Stability against breakup of charges (−2, +2, +1, −1, −1) of masses (10, 5, 1.5, 1, 1)

Five point charges move in continuous three-dimensional space, with H = Σ pᵢ²/2mᵢ + Σᵢ<ⱼ qᵢqⱼ/rᵢⱼ and ħ = 1. Particles 1 to 5 have charges −2, +2, +1, −1, −1 and masses 10, 5, 1.5, 1, 1. E is the bottom of the spectrum, at zero total momentum, with identical particles symmetric in space. Labels such as 12 name groups of particles. Is there a bound state, and by how much?

All bounds are rounded outwards (lower ones down, upper ones up). Percentages come from the printed numbers and, except the first trial function's, are rounded down.

By the HVZ theorem the continuum starts at the lowest breakup into two fragments. A trial energy proves binding only against lower bounds on those. A fragment with no attraction counts as 0, and a pair with attraction −g/r and ν = 1/mᵢ + 1/mⱼ has −g²/(2ν). Triples are bounded below by a verified local energy (Barta) or by their pairs, and quadruples by a splitting into triples. Upper bounds come from Gaussians or from their own breakups. Rounded outwards:
12: g = 4, ν = 0.3, energy [−26.666667, −26.666666]
13: g = 2, ν = 23/30, energy [−2.608696, −2.608695]
24, 25: g = 2, ν = 1.2, energy [−1.666667, −1.666666]
34, 35: g = 1, ν = 5/3, energy −0.3
123: [−26.711360, −26.666666], not shown to be below its pair 12
124, 125: [−26.714880, −26.666666], not shown to be below its pair 12
134, 135: [−2.612260, −2.608695], not shown to be below its pair 13
234, 235: [−1.669300, −1.666666], not shown to be below its pair 24
245: [−2.412760, −2.408265], at least 44% below its pair 24
345: [−0.315585, −0.313674], at least 4.5% below its pair 34
1234, 1235: [−27.039313, −26.966666]
1245: [−26.711681, −26.666666]
1345: [−2.612361, −2.608695]
2345: [−2.445701, −2.408265]

The breakups, up to symmetry, are:
fragments | their charges | energy
345 + 12 | −1, 0 | [−26.982252, −26.980340]
124 + 35 | −1, 0 | [−27.014880, −26.966666]
1234 + 5 | 0, −1 | [−27.039313, −26.966666]
123 + 45 | +1, −2 | [−26.711360, −26.666666]
1245 + 3 | −2, +1 | [−26.711681, −26.666666]
245 + 13 | 0, −1 | [−5.021456, −5.016960]
134 + 25 | −2, +1 | [−4.278927, −4.275361]
1345 + 2 | −3, +2 | [−2.612361, −2.608695]
2345 + 1 | +1, −2 | [−2.445701, −2.408265]
234 + 15 | +2, −3 | [−1.669300, −1.666666]
145 + 23 | −4, +3 | 0
The threshold is in [−27.039313, −26.980340].

A first trial function is exp(−Σ aᵢⱼrᵢⱼ²), with a₁₂ = 50, a₁₃ = 0.013, a₂₄ = a₂₅ = 0.0053, a₃₄ = a₃₅ = 0.039 and the rest zero. Its kinetic energy is (3/2)Σaν ≈ (3/2)(50 × 0.3 + 0.013 × 23/30 + 2 × 0.0053 × 1.2 + 2 × 0.039 × 5/3) ≈ 22.73. Each ⟨1/r⟩ is √(8/(πΩ)), where Ω is the pair's resistance in a network of conductances aᵢⱼ: Ω₁₂ = 0.02000, Ω₁₃ = 44.78, Ω₁₄ = Ω₁₅ = 57.28, Ω₂₃ = 44.79, Ω₂₄ = Ω₂₅ = 57.28, Ω₃₄ = Ω₃₅ = 23.21, Ω₄₅ = 45.15. The potential energy is −4 × 11.28 − 2 × 0.2385 + 4 × 0.2108 + 2 × 0.2384 − 4 × 0.2108 − 2 × 0.3312 + 0.2375 ≈ −45.55. The total, about −22.82, is 16% short of −27.039313.

Sums of such Gaussians, symmetrized and with every aᵢⱼ locally optimized as a random search adds terms, under a growing cap on their widths, give in ball arithmetic the upper bounds U. Margins are relative, and rounded down.
Gaussians | U | margin below −27.039313 | below −26.980340 (no proof) | seconds
1 | −22.8966 | −15.4% | −15.2% | 0.09
4 | −26.8899 | −0.553% | −0.336% | 0.3
12 | −26.9657 | −0.273% | −0.0543% | 0.9
35 | −26.978369 | −0.226% | −0.00731% | 1.9
100 | −26.980174 | −0.219% | −6.16×10⁻⁴% | 4.9
300 | −26.980294 | −0.219% | −1.71×10⁻⁴% | 23

The best U stays 4.6×10⁻⁵ above the fragments' upper bound, with ⟨r₂₄⟩ = 89 in the last trial state. So no binding is found, though these bounds don't exclude it. A separate splitting of H into triples gives E ≥ −27.204, so the binding energy is at most 0.224.